Is there a complete gap above band 1 of a rectangular lattice with plane group p2mm?

An atom in the infinite continuum has H = −∇² + V with

V = −cos x + 0.8 cos x cos y + 0.8 cos 2y.

The coordinates are the phases bᵢ·r of the cell's reciprocal basis, so ∇² = ∂x² + 0.5∂y², with energies in units of ħ²b₁²/2m. Reciprocal vectors G = (h, j) have integer entries, and |G|² = h² + 0.5j². Bound Δ = min E₂(k) − max E₁(k), over the whole Brillouin zone of the primitive cell.

Bounds are rounded outwards (lower ones down, upper ones up), and squared distances are rounded up. Percentages and bounds on Δ come from the printed numbers, unless marked “before rounding” or “by slope”.

Term by term V ≥ −(1×1 + 0.8×1 + 0.8×1) = −2.6, and subdividing the cell proves V ≥ v = −1.91. Treated as separate oscillators (uncertified), the wells give no gap above band 1, to the digits shown.

well at (in units of π) | per primitive cell | V | curvatures κ | quanta √(2κ) | lowest level
(0, 0.58) | 2 | −1.90 | 1.20, 1.50 | 1.55, 1.73 | −0.26

Symmetry and time reversal leave 1/4 of the zone, a quadrilateral with corners Γ = (0, 0), Y = (0, 1/2), X = (1/2, 0) and S = (1/2, 1/2), where |k|² ≤ 3/8. Plane waves up to a cutoff give upper bounds. On the rest H(k) ≥ d(G) = (|G| − |k|max)² − 1.91. If every d exceeds −0.2, subtracting Σ V|G⟩⟨G|V/(d + 0.2) over them (Schur) gives a lower matrix, whose levels below −0.2 are lower bounds at every k. Where a coarse search puts the edges, the two matrices give:

G² up to | waves | least d | E₁ at S | E₂ at Y
2 | 11 | (√3 − 0.612)² − 1.91 ≈ −0.7 | ≤ −0.447, no lower bound | ≤ −0.303, no lower bound
5.5 | 27 | (√6 − 0.612)² − 1.91 ≈ 1.5 | [−0.577, −0.564] | [−0.428, −0.405]
11 | 51 | (√12 − 0.612)² − 1.91 ≈ 6.2 | [−0.56983, −0.56957] | [−0.41368, −0.41353]
22 | 101 | (√24 − 0.612)² − 1.91 ≈ 16.5 | [−0.569755, −0.569754] | [−0.413617, −0.413616]

With 101 waves, the symmetry points and corners show that Δ ≤ −0.413 + 0.57 = 0.157:

k | levels for V = 0 | E₁ | E₂
Γ | 0, 1/2 (×2) | [−0.620, −0.619] | [−0.349, −0.348]
Y | 1/8 (×2) | [−0.591, −0.590] | [−0.414, −0.413]
X | 1/4 (×2) | [−0.596, −0.595] | [−0.320, −0.319]
S | 3/8 (×4) | [−0.570, −0.569] | [−0.379, −0.378]

In between, use that H(k) − |k|² is affine in k. Cut the domain into six cells and freeze the lowest state of each centre. Its energy is at least E₁ and convex in k, so the corners prove E₁ ≤ −0.524:

corners | top Ritz value there
Γ, Y, (1/4, 1/4) | −0.592, −0.547, −0.571
Γ, X, (1/4, 1/4) | −0.562, −0.524, −0.586
(1/4, 1/4), Y, (1/4, 1/2) | −0.571, −0.560, −0.567
(1/4, 1/4), (1/4, 1/2), S | −0.569, −0.567, −0.532
(1/4, 1/4), X, (1/2, 1/4) | −0.561, −0.578, −0.572
(1/4, 1/4), (1/2, 1/4), S | −0.559, −0.571, −0.542

For E₂, cut the domain afresh, and in each cell add to the lower matrix a large multiple of the projector on the centre's lowest state. That has rank one, so the least eigenvalue μ is still at most E₂. For any point c, μ − |k − c|² is concave in k, so its least value at the corners bounds the whole cell. With rounded entries this gives E₂ ≥ −0.435:

corners | μ there | c | squared distance to c | least difference
Γ, (0, 1/4), (1/4, 1/4) | −0.354, −0.382, −0.368 | (0.1, 0.24) | 0.039, 0.011, 0.023 | −0.393
Γ, X, (1/4, 1/4) | −0.350, −0.321, −0.372 | (0.22, 0.02) | 0.049, 0.079, 0.028 | −0.400
(0, 1/4), Y, (1/4, 1/4) | −0.384, −0.430, −0.368 | (0.04, 0.46) | 0.024, 0.003, 0.067 | −0.435
(1/4, 1/4), Y, (1/4, 1/2) | −0.379, −0.419, −0.402 | (0.09, 0.47) | 0.050, 0.009, 0.027 | −0.429
(1/4, 1/4), (1/4, 1/2), S | −0.380, −0.402, −0.383 | (0.34, 0.46) | 0.031, 0.009, 0.027 | −0.411
(1/4, 1/4), X, S | −0.365, −0.335, −0.408 | (0.45, 0.4) | 0.052, 0.083, 0.008 | −0.418

Conversely, E₁ ≥ −0.56975428 at S and E₂ ≤ −0.41361673 at Y, so Δ ≤ 0.15613755. The slack is the distance to that, as a share of its size. Now bisect the worst cell repeatedly, each half keeping its parent's bound if that is better. Here the corner values and distances aren't rounded. For comparison, the last column uses only that √(E + 1.91) has slope at most 1 in k, with at least as many cells.

cells | max E₁ ≤ | min E₂ ≥ | Δ ≥ | slack | time | Δ ≥, by slope
2 + 2 | −0.435 | −0.487 | −0.052 | 133% | 16 ms | −1.479
6 + 6 | −0.524 | −0.433 | 0.091 | 42% | 64 ms | −0.727
24 + 24 | −0.5666 | −0.4137 | 0.1529 | 2.1% | 0.3 s | −0.293
100 + 100 | −0.56975369 | −0.41361677 | 0.15613692 | 0.00040% | 1.2 s | −0.044

So 0.15613692 ≤ Δ ≤ 0.15613755, and the gap is complete. Before rounding, the cutoff's uncertainty in the two levels behind the upper bound makes up 31% of this interval. Discarding the cells whose bounds rule them out puts the maximum within 0.0079 of S and the minimum within 0.0006 of Y, up to symmetry, so the gap is indirect.

The same proof at other depths gives:

V scaled by | max E₁ | min E₂ | Δ
0.25 | [0.180, 0.181] | [0.094, 0.095] | [−0.087, −0.085]
0.5 | [−0.048, −0.046] | [−0.007, −0.006] | [0.039, 0.042]
0.75 | [−0.299, −0.298] | [−0.182, −0.181] | [0.116, 0.118]
1 | [−0.56975428, −0.56975369] | [−0.41361677, −0.41361673] | [0.15613692, 0.15613755]

The gap opens between 0.25 and 0.5 times this depth.